Boundary terms in a cluster bound for the symmetric periodic Anderson model on the diamond lattice at n = 2

Spin-½ electrons move on an infinite three-dimensional lattice with sites A and B in each cell. Each site i also has a second orbital, labelled i′. Each cell's bonds, with the far end's cell offset in brackets, are A–B, B–A(1,0,0), B–A(0,1,0), B–A(0,0,1). Each site has four bonds.

  H = −Σ_bonds t T_ij + Σ_sites [(U₂/2) q_i′² − v T_ii′],

with T_ij = Σ_σ (c†_iσ c_jσ + h.c.) and q_i = n_i − 1. Here t = 1, U₂ = 4 and v = 1. There are n = 2 electrons per site, or 4 per cell, and e is the ground-state energy per site.

Take the cluster A000 B000 A001, with sites numbered 1 to 3 in that order. Sites are named by position, so B100 is site B of cell (1,0,0). Which equalities between the means of equivalent operators raise its lower bound on e most, starting from equal weights?

Bounds are rounded outwards (lower ones down, upper ones up). Gaps and percentages come from the printed numbers.

Averaging a ground state over the lattice's symmetries keeps its energy and gives equivalent terms equal means. All sites are equivalent. So if a cluster operator h has the same total coefficient, for each type of term, as one cell of H, then 2e = ⟨h⟩, which is at least the lowest level λ of h over all sectors of particle number and Sᶻ. Particle–hole symmetry makes a chemical potential unnecessary. A cluster's means refer to the lowest state of h, or to a mixture if there are several. The cluster has the bonds 12 23. Equal weights give
  h = −(2/3)(T_11′ + T_22′ + T_33′) − 2(T_12 + T_23) + (4/3)(q_1′² + q_2′² + q_3′²),
and e ≥ −3.3059. The largest sector has 400 states. Some of the means that should agree are (uncertified)
  q_1′² 0.164, q_2′² 0.043;
  T_11′ 1.044, T_22′ 0.415.

Upper bounds come from trial states. Uncorrelated sites, filled at random so as to minimize just the on-site terms, have energy about −1.2361. A Hartree–Fock state (local spins up to 0.44 per orbital, hardly any net spin) gives e ≤ −2.1286. Separate rods holding 5/8 of the bonds, in matrix-product states of bond dimension 50, give e ≤ −1.8473. A gap is the distance from a lower bound to −2.1286, relative to the energy −1.2361 + 2.1286 = 0.8925 gained over the uncorrelated sites.

If operators F and G are equivalent in the lattice, a multiple of F − G may be added to h, and the best one forces ⟨F⟩ = ⟨G⟩. Below, operators are averaged over the permutations generated by (1 3). We write S_i for the spin at i, X_ij = Σ_σ (c†_iσ c_jσ + h.c.)(n_i,−σ − ½), Y_ij = Σ_σ (c†_iσ c_jσ + h.c.)(n_i,−σ − n_j,−σ)² and R_kij = c†_k↑ c†_k↓ (c_i↓ c_j↑ + c_j↓ c_i↑) + h.c. For the five types of operator whose means disagree most, among simple ones on up to three orbitals, imposing just the most violated relation gives
  T_11′ − T_22′, with mean 0.629: e ≥ −3.1792;
  Y_11′ − Y_22′, with mean 0.580: e ≥ −3.1438;
  q_2² T_11′ − q_1² T_22′, with mean 0.366: e ≥ −3.2067;
  q_2 T_12′ − q_1 T_1′2, with mean 0.209: e ≥ −3.2393;
  R_11′2 − R_212′, with mean 0.209: e ≥ −3.2294.
Each step below makes such trials and keeps the best, reoptimizing all coefficients. An arrow is a translation, and ~ another symmetry.
step | F | G | their sites | ⟨F⟩, ⟨G⟩ before | both after | lower bound | its rise as a share of the starting gap
1 | Y_11′ | Y_22′ | A000 ~ B000 | 0.815, 0.235 | 0.433 | −3.1438 | 14%
2 | X_2′1 | X_1′2 | B000 A000 ~ A000 B000 | 0.166, 0.030 | 0.114 | −3.1116 | 2.7%
3 | T_11′ | T_22′ | A000 ~ B000 | 0.649, 0.488 | 0.611 | −3.0871 | 2.1%
4 | S_2·S_2′ | S_1·S_1′ | B000 ~ A000 | −0.084, −0.160 | −0.087 | −3.0784 | 0.7%
5 | R_11′2 | R_212′ | A000 B000 ~ B000 A000 | 0.199, 0.182 | 0.186 | −3.0770 | 0.1%
6 | q_2 T_12′ | q_1 T_1′2 | B000 A000 ~ A000 B000 | −0.185, −0.193 | −0.186 | −3.0768 | 0.02%
7 | q_2² S_1·S_2′ | q_1² S_1′·S_2 | B000 A000 ~ A000 B000 | 0.004, −0.006 | −0.006 | −3.0767 | 0.01%

At step 4 the largest mismatch, 0.087 between S_1′·S_12′ and S_2′·S_1′2 (with S_ij = ½ c†_i σ c_j + h.c. (σ being the Pauli matrices)), would have gained 0.0017, against 0.0087 for the one kept. Steps 1, 2, 4, 5, 6 and 7 bring in operators that h did not contain. Rounded to three decimals, the final certificate adds to h
  −0.012(Y_11′ − Y_22′) + 1.359(X_2′1 − X_1′2) + 0.589(T_11′ − T_22′) + 0.558(S_2·S_2′ − S_1·S_1′) + 0.22(R_11′2 − R_212′) + 0.11(q_2 T_12′ − q_1 T_1′2) + 0.041(q_2² S_1·S_2′ − q_1² S_1′·S_2).
With 0, 1, 2, … electrons the lowest levels are about 4.00, 0.42, −3.05, −4.48, −5.91, −6.153, −6.153, −6.153, −5.91, −4.48, −3.05, 0.42, 4.00. The proved minimum gives e ≥ −6.1535/2 ≥ −3.0768. A separate certificate, not shown, has less rounded coefficients, and its own minimum over all particle numbers gives −3.0767.

Optimizing the weights of H's terms imposes 2 relations and gives −3.1401. Whole families (on any orbitals, primed or not), with P_ij = c†_i↑ c†_i↓ c_j↓ c_j↑ + h.c., add to that:
family | more relations | lower bound | share of that gap closed
+ X_ij | 2 | −3.0762 | 6.3%
+ S_i·S_j | 2 | −3.1033 | 3.6%
+ q_k² T_ij | 4 | −3.1058 | 3.4%
+ q_k² S_i·S_j | 6 | −3.1186 | 2.1%
+ P_ij | 2 | −3.1203 | 2.0%
+ q_i q_j | 2 | −3.1268 | 1.3%
+ Y_ij | 1 | −3.1351 | 0.5%
+ q_i² | 1 | −3.1368 | 0.3%
+ the families on up to two orbitals together | 12 | −3.0754 | 6.4%
+ the families on up to three orbitals together | 28 | −3.0741 | 6.5%
The single families' largest mismatches at the optimized weights are X_2′1 0.168 against X_1′2 0.000; S_2·S_2′ −0.080 against S_1·S_1′ −0.212; q_2² T_11′ 0.325 against q_1² T_22′ 0.238; q_1² S_2·S_2′ −0.016 against q_2² S_1·S_1′ −0.104; P_1′2 0.000 against P_12′ −0.018; q_1′ q_2 0.000 against q_1 q_2′ −0.018; Y_11′ 0.484 against Y_22′ 0.400; q_2² 0.496 against q_1² 0.406.
The families S_k·S_ij, R_kij, q_k T_ij and q_i² q_j², with eight relations in all, gain next to nothing alone and have no row. The last row took 2 s from a warm start, and the seven chosen relations reach 99% of its gain over their starting point.

The gap 0.9455 of the best bound splits among the terms of H by the difference of their uncertified means:
term | coefficient per site | mean in the bound | in the best trial state | part of the gap
q_i′² | 2 | 0.0658 | 0.1175 | 0.1034
T_ii′ | −1 | 0.5654 | 0.7477 | −0.1823
T_ij | −2 | 1.3201 | 0.8080 | 1.0242
These approximate parts add up to 0.9453.

Result: −3.0741 ≤ e ≤ −2.1286, a gap of 106%. The lower bound comes from adding the families on up to three orbitals together, by a separate certificate that is not shown.